Two spins coupled to one boson mode

X and Z are Pauli matrices, a string is a product of them, and a annihilates a boson. Enclose the lowest eigenvalue E₀ of
  (a) H = −3X₁ − 4X₂ + 2a†a + (a + a†)(Z₁ + Z₂)
  (b) H = −X₁ − 3X₂ + 4a†a + (a + a†)(Z₁ + Z₂)
  (c) H = −4X₁ − 2X₂ + 2a†a + (a + a†)(Z₁ + Z₂)

Bounds are rounded outwards (lower ones down, upper ones up). Percentages come from the rounded numbers as printed.

(a) A mode of frequency ω that couples to a spin operator Q has ωa†a + (a + a†)Q = ω(a + Q/ω)†(a + Q/ω) − Q²/ω. The first term is nonnegative, and is dropped. Here Q²/ω is
  (Z₁ + Z₂)²/2 = 1 + Z₁Z₂, for a
so H ≥ −1 + K, with K = −3X₁ − 4X₂ − Z₁Z₂. On any set of mutually anticommuting strings P, Σ⟨P⟩² ≤ 1, because the operator Σ⟨P⟩P has the mean Σ⟨P⟩² and squares to that same number. These inequalities can be added with weights. The weighted sets
  3 × {X₁, Z₁Z₂}
  4 × {X₂, Z₁Z₂}
add up to 3⟨X₁⟩² + 4⟨X₂⟩² + 7⟨Z₁Z₂⟩² ≤ 7. By Cauchy–Schwarz, with each squared coupling divided by its coefficient in that sum,
  ⟨K⟩² ≤ 7·(9/3 + 16/4 + 1/7) = 50,
so E₀ ≥ −1 − 5√2 ≥ −8.0711.

For an upper bound, give the spins (⟨Z⟩, ⟨X⟩) = (0, 1), (0, 1), so that ⟨Q⟩ is 0 for a. A coherent state with a = −⟨Q⟩/ω adds −⟨Q⟩²/ω, and ⟨H⟩ = −3 − 4 = −7.

Hence −8.0711 ≤ E₀ ≤ −7, a gap of 15% of the trial energy's depth below the mean over all spin states with no bosons (at 0). Numerically (uncertified) E₀ ≈ −7.2613, so the lower bound has 76% of the slack.

(b) Here Q²/ω is
  (Z₁ + Z₂)²/4 = 1/2 + (1/2)Z₁Z₂, for a
so H ≥ −1/2 + K, with K = −X₁ − 3X₂ − (1/2)Z₁Z₂. The weighted sets
  1 × {X₁, Z₁Z₂}
  3 × {X₂, Z₁Z₂}
add up to ⟨X₁⟩² + 3⟨X₂⟩² + 4⟨Z₁Z₂⟩² ≤ 4. By Cauchy–Schwarz,
  ⟨K⟩² ≤ 4·(1 + 9/3 + (1/4)/4) = 65/4,
so E₀ ≥ −1/2 − √65/2 ≥ −4.5312.

For an upper bound, give the spins (⟨Z⟩, ⟨X⟩) = (0, 1), (0, 1), so that ⟨Q⟩ is 0 for a. Then ⟨H⟩ = −1 − 3 = −4.

Hence −4.5312 ≤ E₀ ≤ −4, a gap of 13% of the trial energy's depth below the mean over all spin states with no bosons (at 0). Numerically E₀ ≈ −4.2947, so the upper bound has 55% of the slack.

(c) Here Q²/ω is
  (Z₁ + Z₂)²/2 = 1 + Z₁Z₂, for a
so H ≥ −1 + K, with K = −4X₁ − 2X₂ − Z₁Z₂. The weighted sets
  2 × {X₁, Z₁Z₂}
  1 × {X₂, Z₁Z₂}
add up to 2⟨X₁⟩² + ⟨X₂⟩² + 3⟨Z₁Z₂⟩² ≤ 3. By Cauchy–Schwarz,
  ⟨K⟩² ≤ 3·(16/2 + 4 + 1/3) = 37,
so E₀ ≥ −1 − √37 ≥ −7.0828.

For an upper bound, give the spins (⟨Z⟩, ⟨X⟩) = (0, 1), (0, 1), so that ⟨Q⟩ is 0 for a. Then ⟨H⟩ = −4 − 2 = −6.

Hence −7.0828 ≤ E₀ ≤ −6, a gap of 18% of the trial energy's depth below the mean over all spin states with no bosons (at 0). Numerically E₀ ≈ −6.3191, so the lower bound has 71% of the slack.